Rydberg blockade on a 10-site patch of the honeycomb lattice, at detuning Δ = 6

10 atoms sit on a triangular grid of spacing 1 (dots are empty):
   .   1
 .   .   2
   3   4
 5   .   6
   7   8
 .   .   9
   .  10
A radius of 1.9 blockades 22 pairs: 1–2, 1–4, 2–3, 2–4, 2–6, 3–4, 3–5, 3–6, 3–7, 4–5, 4–6, 4–8, 5–7, 5–8, 6–7, 6–8, 6–9, 7–8, 7–9, 8–9, 8–10, 9–10. No such pair may be doubly excited. In units of half the Rabi frequency, H = −Σ σˣᵢ − Δk on the allowed configurations, where k counts excited atoms and Δ = 6. Bound the lowest energy E₀.

Bounds, including those on Hψ/ψ, ⟨k⟩ and the cliques' levels, are rounded outwards (lower ones down, upper ones up). Widths come from the printed bounds.

Keeping the blockade only inside the cliques {1,2}, {3,4,5}, {6,7,8,9}, {10} enlarges the space, which can only lower the energy. Each clique is then a superatom whose drive grows as √size, with lowest level −(6 + √(36 + 4×4))/2 > −6.606, −(6 + √(36 + 4×3))/2 > −6.465, −(6 + √(36 + 4×2))/2 > −6.317 and −(6 + √(36 + 4×1))/2 > −6.163, so E₀ ≥ −6.606 − 6.465 − 6.317 − 6.163 = −25.551.

Off-diagonal elements are ≤ 0, so E₀ ≥ min Hψ/ψ for any ψ > 0 (Barta). The N(k) configurations with k excitations leave at most F(k) atoms free to be excited. Take ψ = 2.5ᵏ. Then Hψ/ψ (last column) is lowest for an excited set that leaves the most free:
k | N | such a set | its free atoms | F | −k/2.5 − 6k − 2.5F ≥
0 | 1 | {} | {1…10} | 10 | −25
1 | 10 | {1} | {3,5…10} | 7 | −23.9
2 | 23 | {1,10} | {3,5,6,7} | 4 | −22.8
3 | 13 | {1,5,6} | {10} | 1 | −21.7
4 | 1 | {1,5,6,10} | {} | 0 | −25.6
So this ψ gives E₀ ≥ −25.60. From above, ψ = 19ᵏ weights the rows by N×361ᵏ, mostly k = 3 (3.48%) and k = 4 (96.51%). The unrounded weights give ⟨k⟩ ≥ 3.964, so E₀ ≤ −(6 + 2/19)⟨k⟩ ≤ −24.20.

Now let ψ be any function of k. Barta gives E₀ ≥ −24.71 if every ratio r(k) = ψ(k+1)/ψ(k) has F(k)r(k) ≤ 24.71 − 6k − k/r(k−1). Rounding each down:
  r(0) = 24.71/10 → 2.471
  r(1) = (24.71 − 6 − 1/2.471)/7 → 2.615
  r(2) = (24.71 − 12 − 2/2.615)/4 → 2.986
  r(3) = (24.71 − 18 − 3/2.986)/1 → 5.705
and finally 24.71 − 24 − 4/5.705 ≈ 0.0089 ≥ 0. This is a tridiagonal eigenproblem with squared off-diagonals (k+1)F(k) = 10, 14, 12, 4. Rayleigh's upper bound replaces F(k) by its mean (k+1)N(k+1)/N(k), giving 10, 2²×23/10 ≈ 9.20, 3²×13/23 ≈ 5.09, 4²×1/13 ≈ 1.23.

Or each excited atom brings its own factor:
atoms | neighbours | factor | true occupation ≈
1, 10 | 1: {2,4} | 5.72 | 0.97
2, 9 | 2: {1,3,4,6} | 0.31 | <0.0001
5 | 5: {3,4,7,8} | 5.72 | 0.97
3, 7 | 3: {2,4,5,6,7} | 0.31 | <0.0001
4, 8 | 4: {1,2,3,5,6,8} | 0.31 | <0.0001
6 | 6: {2,3,4,7,8,9} | 5.71 | 0.97
Of the 48 configurations, none is worse than the first of these three:
  none excited, all free: −3×5.72 − 6×0.31 − 5.71 ≥ −24.730
  {1,5,6,10} excited, none free: −24 − 3/5.72 − 1/5.71 ≥ −24.700
  {2,5,9} excited, none free: −18 − 2/0.31 − 1/5.72 ≥ −24.627
So E₀ ≥ −24.730, against −25.60 with one factor.

Barta's and Rayleigh's bounds, each optimized separately, with parameters counted after symmetry and widths relative to the 0.64954 that driving provably gains below −24:
  ψ(k), from the two tridiagonal eigenvalues (4 parameters): [−24.7022, −24.2130], 75%
  a factor per excited atom (6 parameters): [−24.6999, −24.6495], 7.8%
  × a function of k (9 parameters): [−24.6511, −24.6495], 0.25%
  × a factor per free atom (14 parameters): [−24.649583, −24.649540], 0.0066%
  × pair factors at distance 2 in the blockade graph (20 parameters): [−24.649565, −24.649540], 0.0038%
  eigenvector (all 48 configurations): [−24.649541, −24.649540]

Eigenvectors also give E₀ ≥ −23.6764 at Δ = 5.75 and −25.6248 at 6.25. By concavity in Δ, the ground state's ⟨k⟩ lies between 4(24.64954 − 23.6764) = 3.89256 and 4(25.6248 − 24.64954) = 3.90104. So a measurement finds the one maximum independent set with probability ≥ ⟨k⟩ − 3 ≥ 0.89256 (numerically 0.90).